Casimir bounds for a Heisenberg magnet on an infinite three-leg ladder

Site i has spin sᵢ and spin vector Sᵢ (ħ = 1). H is the sum of h over all shifts of the site numbers by multiples of 3. Enclose the ground-state energy per cell, e₀, for
  (a) h = S₁·S₂ + S₁·S₄ + S₂·S₃ + S₂·S₅ + S₃·S₆, with spin 1/2 on sites 1 and 3; 5/2 on site 2
  (b) h = 4S₁·S₂ + S₁·S₄ + 4S₂·S₃ + 3S₂·S₅ + S₃·S₆, with all spins 3/2
  (c) h = 2S₁·S₂ + S₁·S₄ + 2S₂·S₃ + 3S₂·S₅ + S₃·S₆, with spin 2 on sites 1 and 3; 1 on site 2
  (d) h = S₁·S₂ + S₁·S₄ + S₂·S₃ + 2S₂·S₅ + S₃·S₆, with all spins 5/2

Bounds are rounded outwards (lower ones down, upper ones up). Percentages come from the rounded numbers as printed.

(a) Giving each term its own lowest eigenvalue, e₀ ≥ −55/4. Larger blocks can do better, and the addition of angular momenta solves some of them. Translates of a term count as the same term.

If the spins of two groups of sites add up to p ≥ q, the scalar product of their spin vectors is at least −q(p + 1). Allowing stars (a site with some of its neighbours), write h as the sum of the left sides in
  (1/2)S₄·(S₁ + S₅ + S₇) ≥ −(1/2)·(1/2)·(9/2) = −9/8
  (1/2)S₅·(S₂ + S₄ + S₆ + S₈) ≥ −(1/2)·(5/2)·7 = −35/4
  (1/2)S₆·(S₃ + S₅ + S₉) ≥ −9/8
The shared terms add up: (1/2)·2 = 1 for S₁·S₄, S₂·S₅, S₃·S₆; 1/2 + 1/2 = 1 for S₁·S₂, S₂·S₃. So e₀ ≥ −11. Allowing bipartite blocks (two groups with every bond between them) gains nothing.

For an upper bound, take the state, repeated every six sites, with
  S₁ᶻ = S₃ᶻ = −1/2, S₂ᶻ = 5/2, S₄ᶻ = S₆ᶻ = 1/2, S₅ᶻ = −5/2
A bond between separate factors of the state gives ⟨Sᵢᶻ⟩⟨Sⱼᶻ⟩. Two cells give e₀ ≤ [(−1/2)·(5/2) + (−1/2)·(1/2) + (5/2)·(−1/2) + (5/2)·(−5/2) + (−1/2)·(1/2) + (1/2)·(−5/2) + (1/2)·(−1/2) + (−5/2)·(1/2) + (−5/2)·(5/2) + (1/2)·(−1/2)]/2 = −37/4 = −9.25.

Hence −11 ≤ e₀ ≤ −9.25, a gap of 19% of the trial energy's depth below the spectrum's mean (at 0). A ring of 9 sites, which the trial state does not fit, gives −7.486 (uncertified).

(b) Term by term, e₀ ≥ −195/4.

Allowing stars, write h as the sum of the left sides in
  (1/2)S₄·(S₁ + S₅ + S₇) ≥ −(1/2)·(3/2)·(11/2) = −33/8
  2S₂·(S₁ + S₃) ≥ −2·(3/2)·4 = −12
  (3/2)S₅·(S₂ + S₄ + S₆ + S₈) ≥ −(3/2)·(3/2)·7 = −63/4
  (1/2)S₆·(S₃ + S₅ + S₉) ≥ −33/8
Here (1/2)·2 = 1 for S₁·S₄, S₃·S₆; 1/2 + 2 + 3/2 = 4 for S₁·S₂; 2 + 3/2 + 1/2 = 4 for S₂·S₃; (3/2)·2 = 3 for S₂·S₅. So e₀ ≥ −36. Allowing bipartite blocks gains nothing.

For an upper bound, take the state, repeated every six sites, with
  S₂ + S₄ + S₆ (spin 9/2) and S₅ coupled to spin 3 down, with scalar product −33/4 and ⟨S₂ᶻ⟩ = ⟨S₄ᶻ⟩ = ⟨S₆ᶻ⟩ = −11/8, ⟨S₅ᶻ⟩ = 9/8
  S₁ᶻ = S₃ᶻ = 3/2
In a group of sites at its largest spin p, Sᵢ acts as sᵢ/p times the group's spin, and an inner bond gives sᵢsⱼ. The moments follow from a rule: if spins p and q are coupled to total spin S with Sᶻ = S, the first has the mean z component [S(S+1) + p(p+1) − q(q+1)]/(2S + 2). Two cells give e₀ ≤ [4·(3/2)·(−11/8) + (3/2)·(−11/8) + 4·(−11/8)·(3/2) + 3·(−11/4) + (3/2)·(−11/8) + 4·(−11/4) + (−11/8)·(3/2) + 4·(−11/4) + 3·(9/8)·(−11/8) + (−11/8)·(3/2)]/2 = −3817/128 ≤ −29.8203.

Hence −36 ≤ e₀ ≤ −29.8203, a gap of 21% of the trial energy's depth below the spectrum's mean (at 0).

(c) Term by term, e₀ ≥ −30.

Allowing stars, write h as the sum of the left sides in
  (1/2)S₄·(S₁ + S₅ + S₇) ≥ −(1/2)·2·6 = −6
  (3/2)S₅·(S₂ + S₄ + S₆ + S₈) ≥ −(3/2)·1·7 = −21/2
  (1/2)S₆·(S₃ + S₅ + S₉) ≥ −6
Here (1/2)·2 = 1 for S₁·S₄, S₃·S₆; 1/2 + 3/2 = 2 for S₁·S₂; (3/2)·2 = 3 for S₂·S₅; 3/2 + 1/2 = 2 for S₂·S₃. So e₀ ≥ −45/2 = −22.5. Allowing bipartite blocks gains nothing.

For an upper bound, take the state, repeated every six sites, with
  S₁ᶻ = S₃ᶻ = −2, S₂ᶻ = 1, S₄ᶻ = S₆ᶻ = 2, S₅ᶻ = −1
Two cells give e₀ ≤ [2·(−2) + (−2)·2 + 2·(−2) + 3·(−1) + (−2)·2 + 2·2·(−1) + 2·(−2) + 2·(−1)·2 + 3·(−1) + 2·(−2)]/2 = −19.

Hence −22.5 ≤ e₀ ≤ −19, a gap of 18% of the trial energy's depth below the spectrum's mean (at 0).

(d) Term by term, e₀ ≥ −105/2.

Allowing stars, write h as the sum of the left sides in
  (1/2)S₄·(S₁ + S₇) ≥ −(1/2)·(5/2)·6 = −15/2
  S₅·(S₂ + S₄ + S₆ + S₈) ≥ −(5/2)·11 = −55/2
  (1/2)S₆·(S₃ + S₉) ≥ −15/2
Here (1/2)·2 = 1 for S₁·S₄, S₃·S₆; 1·2 = 2 for S₂·S₅. So e₀ ≥ −85/2 = −42.5. Allowing bipartite blocks gains nothing.

For an upper bound, take the state, repeated every six sites, with
  S₁ᶻ = S₃ᶻ = S₅ᶻ = 5/2, S₂ᶻ = S₄ᶻ = S₆ᶻ = −5/2
Two cells give e₀ ≤ [(5/2)·(−5/2) + (5/2)·(−5/2) + (−5/2)·(5/2) + 2·(−5/2)·(5/2) + (5/2)·(−5/2) + (−5/2)·(5/2) + (−5/2)·(5/2) + (5/2)·(−5/2) + 2·(5/2)·(−5/2) + (−5/2)·(5/2)]/2 = −75/2 = −37.5.

Hence −42.5 ≤ e₀ ≤ −37.5, a gap of 13% of the trial energy's depth below the spectrum's mean (at 0).